# Turning a rounded numerical certificate into a proof: one C–N π bond and one lone pair of glycolonitrile

Glycolonitrile (C₂H₃NO, SMILES OCC#N, with its heavy atoms numbered from the left). Bond lengths in Å: C3–N 1.14. We keep 4 electrons in 3 atom-centred combinations of RHF/6-31G orbitals, and freeze the other 26. They are 1 = sp(N), 2 = p(C3), 3 = p(N).

H = Σ h_pq E_pq + ½ Σ (pq|rs) (E_pq E_rs − δ_qr E_ps), where E_pq = a†_p↑ a_q↑ + a†_p↓ a_q↓. It is defined by these rounded integrals, in millihartree, with h_pq = h_qp and (pq|rs) = (qp|rs) = (rs|pq). Any others are zero.
h11 = −2306, h22 = −1417, h33 = −2087, h12 = 1, h13 = 1, h23 = −176
(11|11) = 768, (11|22) = 321, (11|33) = 665, (22|22) = 641, (22|33) = 376, (33|33) = 749
(12|12) = 4, (13|13) = 96, (23|23) = 6
(11|23) = −21, (22|12) = −1, (22|23) = −9, (33|13) = −1, (33|23) = −16
(12|13) = −10

Proved bounds are rounded outwards, and the gaps between them come from the printed numbers. Means, estimates and other approximate numbers below are rounded one at a time, so a list of them can miss its exact total in the last digit, and one that shows as zero may just be small.

Let E be the lowest energy of 4 electrons with total spin 0. A numerical solver can find a sum of squares that nearly equals H − L, but its output is inexact, so it proves nothing as it stands. The aim is to repair it while giving up as little of L as possible. We keep very few digits here, so that the cost of each step shows.

## A trial state

H is small enough to diagonalize numerically, so we use the ground state and its energy to choose a short trial state, allowing up to nine configurations and 30 determinants in all. For an upper bound, mix these configurations, where |2↑↓⟩ means a†_1↑ a†_1↓ a†_2↑ a†_3↓ acting on the vacuum, and so on:
φ1 = |2↑↓⟩ − |2↓↑⟩
φ2 = |202⟩
φ3 = |220⟩
φ4 = |022⟩
The determinant |2↑↓⟩ has the energy −2·2306 − 1417 − 2087 + 768 + 2·321 + 2·665 + 376 − 4 − 96 = −5100. By the Slater–Condon rules, the lower triangle of ⟨φi|H + 5100|φj⟩ is
φ1: 12
φ2: −448, 299
φ3: −434, 6, 339
φ4: 20, 4, 96, 974
Take ψ = 50 φ1 + 37 φ2 + 34 φ3 − 3 φ4. Then ⟨ψ|H + 5100|ψ⟩ = −2304595 and ⟨ψ|ψ⟩ = 7534, so E ≤ −5100 − 2304595/7534 ≤ −5405.8.

## The solver's answer

Let e_pqrs = E_pq E_rs − δ_qr E_ps, n_p = E_pp and T_pq = E_pq + E_qp, with numbers in place of subscripts, as in e1123, let N count the electrons, and let S² be the square of their total spin. P_pp = a_p↓ a_p↑ and P_pq = a_q↓ a_p↑ + a_p↓ a_q↑ remove singlet pairs. R_pq = (√2 a_q↑ a_p↑, a_q↓ a_p↑ + a_q↑ a_p↓, √2 a_q↓ a_p↓) removes a triplet pair. S_pq = ½ a_p† σ a_q, with σ the Pauli matrices, is a spin vector. Products of vectors are summed over their components. We give the solver a small penalty, refined over three runs, that favours using fewer operators. The solver says that H − L ≈ Σ G_XY X†Y + Z, with L = −5405.9, where
Z = (N − 4)(−1235 + 280 n1 + 239 n2 + 393 n3 − T12 − T13 − 27 T23) + 44 S²
vanishes on the states in question. G should be positive semidefinite, which would make the first part a sum of squares. It has these blocks, shown by their lower triangles.

Block 1:
P11†: 277
P22†: 65, 15
P33†: 112, 26, 45
P13†: 1, 0, 0, 0
P23†: 52, 12, 21, 0, 10

Block 2:
R23†: 18

Block 3:
n1: 0
E12: 0, 128
E13: 0, −16, 118
E21: 0, −9, −14, 3
n2: −4, −1, 0, 0, 108
E23: 2, 1, 0, 0, −70, 46
E31: 0, −16, −9, 3, 0, 0, 3
E32: −3, 0, 0, 0, 77, −50, 0, 54
n3: 3, 1, 0, 0, −101, 66, 0, −71, 94

Block 4:
S11: 3
S12: −1, 338
S13: 0, −16, 1
S21: 0, 28, −1, 2
S22: −2, 0, 0, 0, 2
S23: −13, 1, 0, 0, 10, 57
S31: 0, 44, −2, 4, 0, 0, 6
S32: 12, −1, 0, 0, −9, −53, 0, 50
S33: −20, 1, 0, 0, 16, 88, 0, −82, 136

## What is wrong with it

First, the identity isn't exact. To find the error ε = H − L − Z − Σ G X†Y, put everything in normal order, using
P_pr†P_qs = e_pqrs + e_psrq, halved for each P with two equal indices
R_pr†R_qs = e_pqrs − e_psrq
E_qp†E_rs = e_pqrs + δ_qr E_ps
S_qp†S_rs = ¾ δ_qr E_ps − ¼ e_pqrs − ½ e_psrq
The adjoints of P and R give the same two-electron terms, along with one-electron terms and constants from their commutators. An operator and its adjoint have the same mean in a real state, so we count them together. For example, here are a few coefficients in H, less those in Z and in each block that has them:
e2222: 320.5 − 206 − 7.5 − 108 + 1.5 = 0.5
e2223: −18 + 54 − 24 − 14 + 1.5 = −0.5
e2233: 376 − 610 − 10 − 18 + 202 + 61.5 = 1.5
e2332: 6 + 44 − 10 + 18 − 100 + 42.75 = 0.75
e2333: −32 + 54 − 42 + 10 + 9 = −1
Altogether,
ε = 0.9 − 1.25 E11 − 2.5 E12 − 2 E13 − 1.5 E22 − 2 E23 − 0.5 E33 + 0.75 e1111 + 0.5 e1112 + e1122 + 1.5 e1123 + 1.5 e1133 − e1212 + 0.5 e1213 + 2 e1222 − 0.5 e1223 − e1231 − 0.5 e1232 + 0.5 e1233 − e1313 + e1322 + 0.75 e1331 + e1332 + 0.5 e2222 − 0.5 e2223 + 1.5 e2233 + 0.5 e2323 + 0.75 e2332 − e2333

Second, an optimal G has eigenvalues at zero, and rounding pushes some of them below it. The blocks' lowest eigenvalues, rounded down and checked exactly, are −0.74, 18, −1.04 and −0.58.

## The crudest repair

The mean of each E is at most 2 in size, and that of each e at most 4. Adding up the sizes of the coefficients gives ε ≥ 0.9 − 2·9.75 − 4·19.75 = −97.6. A block whose lowest eigenvalue is −η is at least −η Σ X†X, and each X†X is at most its largest eigenvalue:
block 1: Σ X†X ≤ 1 + 1 + 1 + 2 + 2 = 7
block 3: Σ X†X ≤ 4 + 2 + 2 + 2 + 4 + 2 + 2 + 2 + 4 = 24
block 4: Σ X†X ≤ 0.75 + 1.5 + 1.5 + 1.5 + 0.75 + 1.5 + 1.5 + 1.5 + 0.75 = 11.25
So E ≥ −5405.9 − 97.6 − 7·0.74 − 24·1.04 − 11.25·0.58 = −5540.165.

## Using the number of pairs

That allows every term of ε to be as bad as the limits of 2 and 4 permit, all at once, although its mean in ψ is only about 5.2. A better way is to treat ε like a Hamiltonian. For a fixed number of particles it is a constant plus a sum over pairs, with its one-particle part shared among each particle's partners. So it is at least that constant, plus the number of singlet pairs times the lowest singlet eigenvalue of that two-particle matrix, and the same for triplets. Here the electrons form 3 singlet and 3 triplet pairs, and the 2 holes 1 and 0. With the eigenvalues rounded down,
by electrons, ε ≥ 0.9 − 3·1.42 − 3·0.84 = −5.88
by holes, ε ≥ 9.9 − 9.21 = 0.69

The same method applies to the sum of the terms −η Σ X†X, whose mean in ψ is about −15.5. By electrons, it is at least −5.18 − 3·4.41 + 3·0.4 = −17.21. By holes, it is at least −12.48 − 3.22 = −15.7. So E ≥ −5405.9 + 0.69 − 15.7 = −5420.91.

## Letting the pair blocks absorb the errors

An error only matters in the directions where G is nearly zero. Elsewhere G can absorb it for nothing. The blocks of P and R are themselves a two-particle matrix for electrons, and those of their adjoints are one for holes. So add ε, and the terms −η Σ X†X of all the other blocks, to one of these before taking its lowest eigenvalues.
With blocks 1 and 2, by holes, the sum is at least −2.58 − 10.31 = −12.89.
So E ≥ −5405.9 − 12.89 = −5418.79.

## Raising only the cheap diagonal entries

Adding η to every diagonal entry of a block costs η times the mean of Σ X†X. It may be cheaper to raise only the entries that its negative directions need, and among those to prefer an X†X with a small mean in ψ.
In block 3 the means are about 4.00, 0.00, 0.00, 1.03, 1.28, 1.69, 0.97, 1.63 and 1.40. Adding 0.6 for n1, 1.1 for n2, 0.8 for E23, 0.6 for E31, 1.4 for E32 and 1 for n3 makes it positive.
In block 4 the means are about 0.00, 0.00, 0.00, 0.77, 0.50, 0.27, 0.73, 0.23 and 0.50. Adding 0.7 for S11, 0.4 for S13, 0.8 for S21, 0.7 for S22, 0.2 for S31 and 0.6 for S33 makes it positive.
With these in place of the terms in η, the sum by holes is at least −0.9 − 8.02 = −8.92. So E ≥ −5405.9 − 8.92 = −5414.82.

## Writing out the squares instead

Another way to make a block positive is to write it as explicit squares. Complete the square on its largest diagonal entry, round the coefficients, and repeat until only rounding errors are left. Squares are positive however they are rounded, and what is left of the block joins ε.
block 3: 128|E12 − 0.13 E13 − 0.07 E21 − 0.01 n2 + 0.01 E23 − 0.13 E31 + 0.01 n3|² + 116|E13 − 0.13 E21 − 0.1 E31|² + 108|n2 − 0.04 n1 − 0.65 E23 + 0.71 E32 − 0.94 n3|²
block 4: 338|S12 − 0.05 S13 + 0.08 S21 + 0.13 S31|² + 136|S33 − 0.15 S11 + 0.12 S22 + 0.65 S23 − 0.6 S32|²
With no terms in η, the sum by holes is then at least 1.7272 − 12.24 = −10.5128. So E ≥ −5405.9 − 10.5128 = −5416.4128.

## What each repair costs

| repair | loss from L, in millihartree |
| --- | --- |
| adding up the sizes | 134 |
| counting pairs | 15.0 |
| absorbing the errors | 12.9 |
| raising only the cheap entries | 8.92 |
| writing out the squares | 10.5 |

## Result

So, rounding outwards, −5414.9 ≤ E ≤ −5405.8 is proved for this Hamiltonian. The window is 9.1 millihartree wide. Diagonalizing in floating point gives E ≈ −5405.9, which isn't part of the proof.

# The same method for one C–N π bond and one lone pair of glycolonitrile with its C3–N bond stretched to 1.35 Å

Glycolonitrile (C₂H₃NO, SMILES OCC#N, with its heavy atoms numbered from the left), with its C3–N bond stretched from 1.14 to 1.35 Å. We keep 4 electrons in 3 atom-centred combinations of RHF/6-31G orbitals, and freeze the other 26. They are 1 = sp(N), 2 = p(C3), 3 = p(N).

H = Σ h_pq E_pq + ½ Σ (pq|rs) (E_pq E_rs − δ_qr E_ps), where E_pq = a†_p↑ a_q↑ + a†_p↓ a_q↓. It is defined by these rounded integrals, in millihartree, with h_pq = h_qp and (pq|rs) = (qp|rs) = (rs|pq). Any others are zero.
h11 = −2355, h22 = −1333, h33 = −2024, h12 = 2, h13 = 2, h23 = −107
(11|11) = 759, (11|22) = 293, (11|33) = 659, (22|22) = 615, (22|33) = 338, (33|33) = 714
(12|12) = 2, (13|13) = 112, (23|23) = 5
(11|23) = −22, (22|23) = −13, (33|13) = −1, (33|23) = −18
(12|13) = −9

Let E be the lowest energy of 4 electrons with total spin 0.

## A trial state

H is small enough to diagonalize numerically, so we use the ground state and its energy to choose a short trial state, allowing up to nine configurations and 30 determinants in all. For an upper bound, mix these configurations, where |2↑↓⟩ means a†_1↑ a†_1↓ a†_2↑ a†_3↓ acting on the vacuum, and so on:
φ1 = |2↑↓⟩ − |2↓↑⟩
φ2 = |202⟩
φ3 = |220⟩
φ4 = |022⟩
The determinant |2↑↓⟩ has the energy −2·2355 − 1333 − 2024 + 759 + 2·293 + 2·659 + 338 − 2 − 112 = −5180. By the Slater–Condon rules, the lower triangle of ⟨φi|H + 5180|φj⟩ is
φ1: 10
φ2: −320, 307
φ3: −310, 5, 346
φ4: 18, 2, 112, 1137
Take ψ = 50 φ1 + 32 φ2 + 29 φ3 − 3 φ4. Then ⟨ψ|H + 5180|ψ⟩ = −1298405 and ⟨ψ|ψ⟩ = 6874, so E ≤ −5180 − 1298405/6874 ≤ −5368.8.

## The solver's answer

The solver says that H − L ≈ Σ G_XY X†Y + Z, with L = −5368.9, where
Z = (N − 4)(−1193 + 260 n1 + 255 n2 + 319 n3 − T12 − T13 − 25 T23) + 57 S²
vanishes on the states in question. G should be positive semidefinite, which would make the first part a sum of squares. It has these blocks, shown by their lower triangles.

Block 1:
P11†: 325
P22†: 51, 8
P33†: 116, 18, 42
P12†: 0, 0, 0, 0
P13†: 1, 0, 1, 1, 106
P23†: 40, 6, 14, 0, 0, 5

Block 2:
n1: 0
E12: 0, 155
E13: 0, −12, 59
E21: 0, −8, −5, 1
n2: −1, −1, 0, 0, 92
E23: 1, 1, 0, 0, −54, 31
E31: 0, −15, −3, 1, 0, 0, 2
E32: −1, −1, 0, 0, 58, −34, 0, 37
n3: 1, 1, 0, 0, −90, 52, 0, −57, 88

Block 3:
S11: 0
S12: 0, 382
S13: 0, −6, 0
S21: 0, 22, 0, 1
S22: 1, −2, 0, 0, 2
S23: −4, 1, 0, 0, −8, 40
S31: 0, 39, −1, 2, 0, 0, 4
S32: 3, −2, 0, 0, 7, −36, 0, 33
S33: −4, 0, 0, 0, −8, 39, 0, −35, 38

## What is wrong with it

First, the identity isn't exact.
For example, here are a few coefficients in H, less those in Z and in each block that has them:
e1331: 112 + 57 − 106 − 61 − 3 = −1
e2222: 307.5 − 212.25 − 4 − 92 + 1.5 = 0.75
e2223: −26 + 50 − 12 − 8 − 1.5 = 2.5
e2332: 5 + 57 − 5 − 68 + 10.25 = −0.75
e3333: 357 − 276.25 − 21 − 88 + 28.5 = 0.25
Altogether,
ε = −0.1 − 0.5 E11 − 2 E12 + 2 E13 − 1.5 E22 − 2.5 E23 − 0.25 E33 − 0.25 e1111 + 2 e1112 + 0.5 e1122 − 0.5 e1123 + 0.5 e1133 + 0.5 e1213 − 0.25 e1221 + e1222 + e1223 − e1231 − 0.5 e1232 + 0.5 e1313 − e1331 − 2 e1333 + 0.75 e2222 + 2.5 e2223 + e2323 − 0.75 e2332 + 2 e2333 + 0.25 e3333

Second, an optimal G has eigenvalues at zero, and rounding pushes some of them below it. The blocks' lowest eigenvalues, rounded down and checked exactly, are −0.34, −0.81 and −0.66.

## The crudest repair

Adding up the sizes of the coefficients gives ε ≥ −0.1 − 2·8.75 − 4·18.75 = −92.6. A block whose lowest eigenvalue is −η is at least −η Σ X†X, and each X†X is at most its largest eigenvalue:
block 1: Σ X†X ≤ 1 + 1 + 1 + 2 + 2 + 2 = 9
block 2: Σ X†X ≤ 4 + 2 + 2 + 2 + 4 + 2 + 2 + 2 + 4 = 24
block 3: Σ X†X ≤ 0.75 + 1.5 + 1.5 + 1.5 + 0.75 + 1.5 + 1.5 + 1.5 + 0.75 = 11.25
So E ≥ −5368.9 − 92.6 − 9·0.34 − 24·0.81 − 11.25·0.66 = −5491.425.

## Using the number of pairs

That allows every term of ε to be as bad as the limits of 2 and 4 permit, all at once, although its mean in ψ is only about −0.3. A better way is to treat ε like a Hamiltonian. Here the electrons form 3 singlet and 3 triplet pairs, and the 2 holes 1 and 0. With the eigenvalues rounded down,
by electrons, ε ≥ −0.1 − 3·2.73 − 3·0.06 = −8.47
by holes, ε ≥ 4.9 − 7.54 = −2.64

The same method applies to the sum of the terms −η Σ X†X, whose mean in ψ is about −12.3. By electrons, it is at least −3.06 − 3·3.24 + 3·0.02 = −12.72. By holes, it is at least −9.72 − 2.66 = −12.38. So E ≥ −5368.9 − 2.64 − 12.38 = −5383.92.

## Letting the pair blocks absorb the errors

The blocks of P and R are themselves a two-particle matrix for electrons, and those of their adjoints are one for holes. So add ε, and the terms −η Σ X†X of all the other blocks, to one of these before taking its lowest eigenvalues.
With block 1, by holes, the sum is at least −4.82 − 8.21 = −13.03.
So E ≥ −5368.9 − 13.03 = −5381.93.

## Raising only the cheap diagonal entries

In block 2 the means are about 3.99, 0.00, 0.00, 1.03, 1.22, 1.75, 0.97, 1.70 and 1.33. Adding 0.4 for n1, 0.2 for E21, 1.1 for n2, 1.1 for E23, 0.4 for E32 and 0.2 for n3 makes it positive.
In block 3 the means are about 0.00, 0.00, 0.00, 0.77, 0.55, 0.22, 0.73, 0.18 and 0.55. Adding 1.1 for S11, 0.5 for S13, 0.8 for S21, 0.2 for S22, 0.6 for S31, 0.3 for S32 and 0.4 for S33 makes it positive.
With these in place of the terms in η, the sum by holes is at least −1.9 − 6.92 = −8.82. So E ≥ −5368.9 − 8.82 = −5377.72.

## Writing out the squares instead

block 2: 155|E12 − 0.08 E13 − 0.05 E21 − 0.01 n2 + 0.01 E23 − 0.1 E31 − 0.01 E32 + 0.01 n3|² + 92|n2 − 0.01 n1 − 0.59 E23 + 0.63 E32 − 0.98 n3|² + 58|E13 − 0.1 E21 − 0.07 E31|²
block 3: 382|S12 − 0.02 S13 + 0.06 S21 − 0.01 S22 + 0.1 S31 − 0.01 S32|² + 40|S23 − 0.1 S11 − 0.2 S22 − 0.9 S32 + 0.98 S33|²
With no terms in η, the sum by holes is then at least 4.8632 − 8.14 = −3.2768. So E ≥ −5368.9 − 3.2768 = −5372.1768.

## What each repair costs

| repair | loss from L, in millihartree |
| --- | --- |
| adding up the sizes | 123 |
| counting pairs | 15.0 |
| absorbing the errors | 13.0 |
| raising only the cheap entries | 8.82 |
| writing out the squares | 3.28 |

## Result

So, rounding outwards, −5372.2 ≤ E ≤ −5368.8 is proved for this Hamiltonian. The window is 3.4 millihartree wide. Diagonalizing in floating point gives E ≈ −5368.9, which isn't part of the proof.

# The same method for one C–N π bond and one lone pair of glycolonitrile with its C3–N bond stretched to 2.95 Å

Glycolonitrile (C₂H₃NO, SMILES OCC#N, with its heavy atoms numbered from the left), with its C3–N bond stretched from 1.14 to 2.95 Å. We keep 4 electrons in 3 atom-centred combinations of RHF/6-31G orbitals, and freeze the other 26. They are 1 = s(N), 2 = p(C3), 3 = p(N).

H = Σ h_pq E_pq + ½ Σ (pq|rs) (E_pq E_rs − δ_qr E_ps), where E_pq = a†_p↑ a_q↑ + a†_p↓ a_q↓. It is defined by these rounded integrals, in millihartree, with h_pq = h_qp and (pq|rs) = (qp|rs) = (rs|pq). Any others are zero.
h11 = −2388, h22 = −896, h33 = −1816, h12 = 2, h13 = 9, h23 = 6
(11|11) = 683, (11|22) = 177, (11|33) = 634, (22|22) = 573, (22|33) = 182, (33|33) = 635
(13|13) = 129, (23|23) = 2
(11|13) = 2, (11|23) = −14, (22|13) = −5, (22|23) = −14, (33|13) = −3, (33|23) = −13
(12|13) = −3

Let E be the lowest energy of 4 electrons with total spin 0.

## A trial state

H is small enough to diagonalize numerically, so we use the ground state and its energy to choose a short trial state, allowing up to nine configurations and 30 determinants in all. For an upper bound, mix these configurations, where |2↑↓⟩ means a†_1↑ a†_1↓ a†_2↑ a†_3↓ acting on the vacuum, and so on:
φ1 = |2↑↓⟩ − |2↓↑⟩
φ2 = |202⟩
φ3 = |220⟩
The determinant |2↑↓⟩ has the energy −2·2388 − 896 − 1816 + 683 + 2·177 + 2·634 + 182 − 129 = −5130. By the Slater–Condon rules, the lower triangle of ⟨φi|H + 5130|φj⟩ is
φ1: 4
φ2: −64, 318
φ3: −66, 2, 526
Take ψ = 50 φ1 + 10 φ2 + 6 φ3. Then ⟨ψ|H + 5130|ψ⟩ = −42624 and ⟨ψ|ψ⟩ = 5136, so E ≤ −5130 − 42624/5136 ≤ −5138.2.

## The solver's answer

The solver says that H − L ≈ Σ G_XY X†Y + Z, with L = −5138.5, where
Z = (N − 4)(−1004 + 297 n1 + 164 n2 + 171 n3 − 2 T13 − 21 T23) + 3 S²
vanishes on the states in question. G should be positive semidefinite, which would make the first part a sum of squares. It has these blocks, shown by their lower triangles.

Block 1:
P11†: 84
P22†: 3, 1
P33†: 130, 6, 205
P23†: 8, 0, 13, 1

Block 2:
R12†: 0
R13†: 6, 138

Block 3:
n1: 5
E12: 0, 121
E13: 4, 2, 271
E21: 0, 0, −4, 0
n2: −24, −1, −5, 0, 124
E23: 2, 0, 0, 0, −13, 1
E31: 0, −2, −1, 0, 0, 0, 0
E32: −4, −1, 0, 0, 20, −2, 0, 3
n3: 15, 1, −1, 0, −76, 8, 0, −12, 47

Block 4:
S12: 470
S13: −5, 0
S21: 1, 0, 0
S22: −1, 0, 0, 0
S31: 7, 0, 0, 0, 0
S32: −3, 0, 0, 0, 0, 0

## What is wrong with it

First, the identity isn't exact.
For example, here are a few coefficients in H, less those in Z and in each block that has them:
e1123: −28 + 42 − 12 + 4 − 5 = 1
e1331: 129 + 3 + 138 − 271 = −1
e2222: 286.5 − 161.75 − 0.5 − 124 = 0.25
e2333: −26 + 42 − 26 + 8 = −2
e3333: 317.5 − 168.75 − 102.5 − 47 = −0.75
Altogether,
ε = 2.5 − 2.25 E11 + 4 E12 − 2 E13 − 0.75 E22 + 1.5 E23 − 0.25 E33 − 0.25 e1111 + 0.5 e1122 + e1123 − 0.5 e1133 − 1.5 e1212 + 0.5 e1213 − 0.5 e1221 + 0.5 e1222 + 0.5 e1223 − 0.5 e1231 − 2 e1233 + e1313 + e1322 − e1331 + 0.25 e2222 − 0.5 e2233 − 2 e2333 − 0.75 e3333

Second, an optimal G has eigenvalues at zero, and rounding pushes some of them below it. The blocks' lowest eigenvalues, rounded down and checked exactly, are −0.2, −0.27, −0.68 and −0.19.

## The crudest repair

Adding up the sizes of the coefficients gives ε ≥ 2.5 − 2·10.75 − 4·14.75 = −78. A block whose lowest eigenvalue is −η is at least −η Σ X†X, and each X†X is at most its largest eigenvalue:
block 1: Σ X†X ≤ 1 + 1 + 1 + 2 = 5
block 2: Σ X†X ≤ 6 + 6 = 12
block 3: Σ X†X ≤ 4 + 2 + 2 + 2 + 4 + 2 + 2 + 2 + 4 = 24
block 4: Σ X†X ≤ 1.5 + 1.5 + 1.5 + 0.75 + 1.5 + 1.5 = 8.25
So E ≥ −5138.5 − 78 − 5·0.2 − 12·0.27 − 24·0.68 − 8.25·0.19 = −5238.6275.

## Using the number of pairs

That allows every term of ε to be as bad as the limits of 2 and 4 permit, all at once, although its mean in ψ is only about −1.7. A better way is to treat ε like a Hamiltonian. Here the electrons form 3 singlet and 3 triplet pairs, and the 2 holes 1 and 0. With the eigenvalues rounded down,
by electrons, ε ≥ 2.5 − 3·4.06 − 3·1.37 = −13.79
by holes, ε ≥ −4.5 − 1.48 = −5.98

The same method applies to the sum of the terms −η Σ X†X, whose mean in ψ is about −9.0. By electrons, it is at least −4.24 − 3·2.37 + 3·0.32 = −10.39. By holes, it is at least −8.16 − 0.83 = −8.99. So E ≥ −5138.5 − 5.98 − 8.99 = −5153.47.

## Letting the pair blocks absorb the errors

The blocks of P and R are themselves a two-particle matrix for electrons, and those of their adjoints are one for holes. So add ε, and the terms −η Σ X†X of all the other blocks, to one of these before taking its lowest eigenvalues.
With blocks 1 and 2, by holes, the sum is at least −12.66 − 1 = −13.66.
So E ≥ −5138.5 − 13.66 = −5152.16.

## Raising only the cheap diagonal entries

In block 3 the means are about 4.00, 0.00, 0.00, 1.01, 1.00, 1.99, 0.99, 1.96 and 1.05. Adding 0.4 for n1, 0.3 for E21, 1 for E23, 0.1 for E31, 0.6 for E32 and 0.8 for n3 makes it positive.
In block 4 the means are about 0.00, 0.00, 0.76, 0.73, 0.74 and 0.01. Adding 0.4 for S13, 0.1 for S21, 0.1 for S22, 0.2 for S31 and 0.2 for S32 makes it positive.
With these in place of the terms in η, the sum by holes is at least −9.3 − 2.97 = −12.27. So E ≥ −5138.5 − 12.27 = −5150.77.

## Writing out the squares instead

block 3: 271|E13 + 0.01 n1 + 0.01 E12 − 0.01 E21 − 0.02 n2|² + 124|n2 − 0.19 n1 − 0.01 E12 − 0.1 E23 + 0.16 E32 − 0.61 n3|² + 121|E12 − 0.02 E31 − 0.01 E32|²
block 4: 470|S12 − 0.01 S13 + 0.01 S31 − 0.01 S32|²
With no terms in η, the sum by holes is then at least −0.4484 − 4.28 = −4.7284. So E ≥ −5138.5 − 4.7284 = −5143.2284.

## What each repair costs

| repair | loss from L, in millihartree |
| --- | --- |
| adding up the sizes | 100 |
| counting pairs | 15.0 |
| absorbing the errors | 13.7 |
| raising only the cheap entries | 12.3 |
| writing out the squares | 4.73 |

## Result

So, rounding outwards, −5143.3 ≤ E ≤ −5138.2 is proved for this Hamiltonian. The window is 5.1 millihartree wide. Diagonalizing in floating point gives E ≈ −5138.5, which isn't part of the proof.

# The same method for one C–S π bond and two lone pairs of the molecule C=C1CC1C=S

The molecule C₅H₆S (SMILES C=C1CC1C=S, with its heavy atoms numbered from the left). Bond lengths in Å: C5–S 1.62. We keep 6 electrons in 4 localized RHF/6-31G orbitals, and freeze the other 46. Filled in the mean field: 1 = s(S), 2 = π(C5–S), 3 = p(S). Empty: 4 = π*(C5–S). Only the repulsion integrals that round to at least 20 millihartree in size are kept, and the mean field of the others is included in h.

H = Σ h_pq E_pq + ½ Σ (pq|rs) (E_pq E_rs − δ_qr E_ps), where E_pq = a†_p↑ a_q↑ + a†_p↓ a_q↓. It is defined by these rounded integrals, in units of 5 millihartree, with h_pq = h_qp and (pq|rs) = (qp|rs) = (rs|pq). Any others are zero.
h11 = −559, h22 = −442, h33 = −472, h44 = −356, h24 = 62
(11|11) = 111, (11|22) = 76, (11|33) = 92, (11|44) = 65, (22|22) = 79, (22|33) = 73, (22|44) = 77, (33|33) = 93, (33|44) = 64, (44|44) = 92
(12|12) = 11, (13|13) = 18, (14|14) = 8, (23|23) = 4, (24|24) = 23
(11|24) = −22, (33|24) = −14, (44|24) = 14
(12|14) = −9

Let E be the lowest energy of 6 electrons with total spin 0.

## A trial state

H is small enough to diagonalize numerically, so we use the ground state and its energy to choose a short trial state, allowing up to nine configurations and 30 determinants in all. For an upper bound, mix these configurations, where |2↑2↓⟩ means a†_1↑ a†_1↓ a†_2↑ a†_3↑ a†_3↓ a†_4↓ acting on the vacuum, and so on:
φ1 = |2220⟩
φ2 = |2022⟩
φ3 = |2↑2↓⟩ − |2↓2↑⟩
φ4 = |0222⟩
The determinant |2220⟩ has the energy −2·559 − 2·442 − 2·472 + 111 + 79 + 93 + 4·76 + 4·92 + 4·73 − 2·11 − 2·18 − 2·4 = −1765. By the Slater–Condon rules, the lower triangle of ⟨φi|H + 1765|φj⟩ is
φ1: 0
φ2: 23, 119
φ3: −2, 26, 148
φ4: 8, 11, 18, 291
Take ψ = 50 φ1 − 10 φ2 + 2 φ3 − φ4. Then ⟨ψ|H + 1765|ψ⟩ = −12309 and ⟨ψ|ψ⟩ = 2609, so E ≤ −1765 − 12309/2609 ≤ −1769.71.

## The solver's answer

The solver says that H − L ≈ Σ G_XY X†Y + Z, with L = −1769.75, where
Z = (N − 6)(−265.4 + 49 n1 + 31.4 n2 + 41.5 n3 + 46.9 n4 − 1.9 T24) − 4.1 S²
vanishes on the states in question. G should be positive semidefinite, which would make the first part a sum of squares. It has these blocks, shown by their lower triangles.

Block 1:
P11†: 28
P22†: 16.4, 9.6
P33†: 6.2, 3.6, 1.4
P44†: 3.4, 2, 0.7, 0.4
P24†: −4.3, −2.5, −0.9, −0.5, 0.6

Block 2:
R12†: 0
R14†: 0.5, 12.8

Block 3:
R24†: 10

Block 4:
n1: 0.1
n2: 0.2, 0.3
E24: 2.2, 3, 35
n3: −0.4, −0.6, −6.9, 1.3
E42: 0.4, 0.6, 6.8, −1.3, 1.3
n4: 0.4, 0.6, 6.4, −1.2, 1.2, 1.2

Block 5:
E12: 9.5
E14: 9.2, 32.6
E21: −1.2, −1.4, 0.1
E41: 0.2, 0.7, 0, 0

Block 6:
E13: 3.7
E31: 5.9, 9.4

Block 7:
E23: 0
E32: 0, 0.3
E34: 0.2, 1.6, 8.2
E43: 0, 0, −0.1, 0

Block 8:
S11: 14.2
S22: −0.9, 0.1
S24: 19.7, −1.3, 28.7
S33: −0.8, 0, −1, 0.1
S42: −3.4, 0.2, −5, 0.2, 0.9
S44: −9.8, 0.7, −14.3, 0.5, 2.5, 7.1

Block 9:
S12: 14.2
S14: 38.2, 102.7
S21: 2, 5.5, 0.3
S41: −0.8, −2.2, −0.1, 0

Block 10:
S23: 0
S32: −0.2, 1.4
S34: −1.1, 8.1, 47.3
S43: 0, 0.1, 0.4, 0

## What is wrong with it

First, the identity isn't exact.
For example, here are a few coefficients in H, less those in Z and in each block that has them:
e1144: 65 − 97.95 − 12.8 − 0.8 − 4.9 + 51.35 = −0.1
e1221: 11 − 4.1 − 9.6 − 0.9 + 3.625 = 0.025
e1441: 8 − 4.1 + 12.8 − 32.6 − 9.8 + 25.675 = −0.025
e2433: −28 + 3.8 + 16.4 − 0.4 + 8.1 = −0.1
e3344: 64 − 90.45 + 2.4 + 0.25 + 23.65 = −0.15
Altogether,
ε = −0.05 + 0.4 E11 − 0.175 E22 + 0.75 E24 + 0.3 E33 + 0.025 E44 − 0.025 e1111 − 0.05 e1122 − 0.15 e1124 − 0.15 e1133 − 0.1 e1144 + 0.05 e1214 + 0.025 e1221 − 0.05 e1241 − 0.1 e1414 − 0.025 e1441 − 0.05 e2224 − 0.05 e2233 + 0.1 e2323 − 0.05 e2332 + 0.05 e2334 − 0.1 e2343 − 0.1 e2424 − 0.1 e2433 + 0.1 e2442 − 0.1 e2444 − 0.15 e3344 + 0.1 e3434 + 0.025 e3443 − 0.05 e4444

Second, an optimal G has eigenvalues at zero, and rounding pushes some of them below it. The blocks' lowest eigenvalues, rounded down and checked exactly, are −0.1, −0.02, 10, −0.135, −0.07, −0.003, −0.052, −0.057, −0.07 and −0.042.

## The crudest repair

Adding up the sizes of the coefficients gives ε ≥ −0.05 − 2·1.65 − 4·1.85 = −10.75. A block whose lowest eigenvalue is −η is at least −η Σ X†X, and each X†X is at most its largest eigenvalue:
block 1: Σ X†X ≤ 1 + 1 + 1 + 1 + 2 = 6
block 2: Σ X†X ≤ 6 + 6 = 12
block 4: Σ X†X ≤ 4 + 4 + 2 + 4 + 2 + 4 = 20
block 5: Σ X†X ≤ 2 + 2 + 2 + 2 = 8
block 6: Σ X†X ≤ 2 + 2 = 4
block 7: Σ X†X ≤ 2 + 2 + 2 + 2 = 8
block 8: Σ X†X ≤ 0.75 + 0.75 + 1.5 + 0.75 + 1.5 + 0.75 = 6
block 9: Σ X†X ≤ 1.5 + 1.5 + 1.5 + 1.5 = 6
block 10: Σ X†X ≤ 1.5 + 1.5 + 1.5 + 1.5 = 6
So E ≥ −1769.75 − 10.75 − 6·0.1 − 12·0.02 − 20·0.135 − 8·0.07 − 4·0.003 − 8·0.052 − 6·0.057 − 6·0.07 − 6·0.042 = −1786.042.

## Using the number of pairs

That allows every term of ε to be as bad as the limits of 2 and 4 permit, all at once, although its mean in ψ is only about 0.04. A better way is to treat ε like a Hamiltonian. Here the electrons form 6 singlet and 9 triplet pairs, and the 2 holes 1 and 0. With the eigenvalues rounded down,
by electrons, ε ≥ −0.05 − 6·0.279 − 9·0.13 = −2.894
by holes, ε ≥ −1.25 + 0.436 = −0.814

The same method applies to the sum of the terms −η Σ X†X, whose mean in ψ is about −2.49. By electrons, it is at least −0.84 − 6·0.506 − 9·0.085 = −4.641. By holes, it is at least −2.16 − 0.428 = −2.588. So E ≥ −1769.75 − 0.814 − 2.588 = −1773.152.

## Letting the pair blocks absorb the errors

The blocks of P and R are themselves a two-particle matrix for electrons, and those of their adjoints are one for holes. So add ε, and the terms −η Σ X†X of all the other blocks, to one of these before taking its lowest eigenvalues.
With blocks 1, 2 and 3, by holes, the sum is at least −3.41 + 0.581 = −2.829.
So E ≥ −1769.75 − 2.829 = −1772.579.

## Raising only the cheap diagonal entries

In block 4 the means are about 4.00, 3.84, 0.08, 4.00, 1.92 and 0.16. Adding 0.06 for n1, 0.04 for n2, 2.17 for E24, 0.03 for n3 and 0.07 for n4 makes it positive.
In block 5 the means are about 0.00, 0.00, 0.08 and 1.92. Adding 0.15 for E21 and 0.03 for E41 makes it positive.
In block 6 the means are about 0.00 and 0.00. Adding 0.01 for E13 makes it positive.
In block 7 the means are about 0.08, 0.00, 0.00 and 1.92. Adding 0.05 for E23, 0.14 for E32 and 0.01 for E43 makes it positive.
In block 8 the means are about 0.00, 0.00, 0.06, 0.00, 1.44 and 0.00. Adding 0.07 for S22, 0.01 for S33 and 0.09 for S44 makes it positive.
In block 9 the means are about 0.00, 0.00, 0.06 and 1.44. Adding 0.13 for S12, 0.09 for S21 and 0.06 for S41 makes it positive.
In block 10 the means are about 0.06, 0.00, 0.00 and 1.44. Adding 0.07 for S23, 0.11 for S32 and 0.02 for S43 makes it positive.
With these in place of the terms in η, the sum by holes is at least −2.05 − 3.608 = −5.658. So E ≥ −1769.75 − 5.658 = −1775.408.

## Writing out the squares instead

block 4: 35|E24 + 0.06 n1 + 0.09 n2 − 0.2 n3 + 0.19 E42 + 0.18 n4|²
block 5: 32.6|E14 + 0.28 E12 − 0.04 E21 + 0.02 E41|² + 6.94|E12 − 0.12 E21|²
block 6: 9.4|E31 + 0.63 E13|²
block 7: 8.2|E34 + 0.02 E23 + 0.2 E32 − 0.01 E43|²
block 8: 28.7|S24 + 0.69 S11 − 0.05 S22 − 0.03 S33 − 0.17 S42 − 0.5 S44|² + 0.54|S11 + 0.17 S22 − 0.38 S33 − 0.06 S42 + 0.19 S44|²
block 9: 103|S14 + 0.37 S12 + 0.05 S21 − 0.02 S41|²
block 10: 47.3|S34 − 0.02 S23 + 0.17 S32 + 0.01 S43|²
With no terms in η, the sum by holes is then at least −0.016 − 0.541 = −0.557. So E ≥ −1769.75 − 0.557 = −1770.307.

## What each repair costs

| repair | loss from L, in millihartree |
| --- | --- |
| adding up the sizes | 81.5 |
| counting pairs | 17.0 |
| absorbing the errors | 14.1 |
| raising only the cheap entries | 28.3 |
| writing out the squares | 2.79 |

## Result

So, rounding outwards, −1770.31 ≤ E ≤ −1769.71 is proved for this Hamiltonian. The window is 0.60 wide (about 3.0 millihartree). Diagonalizing in floating point gives E ≈ −1769.74, which isn't part of the proof.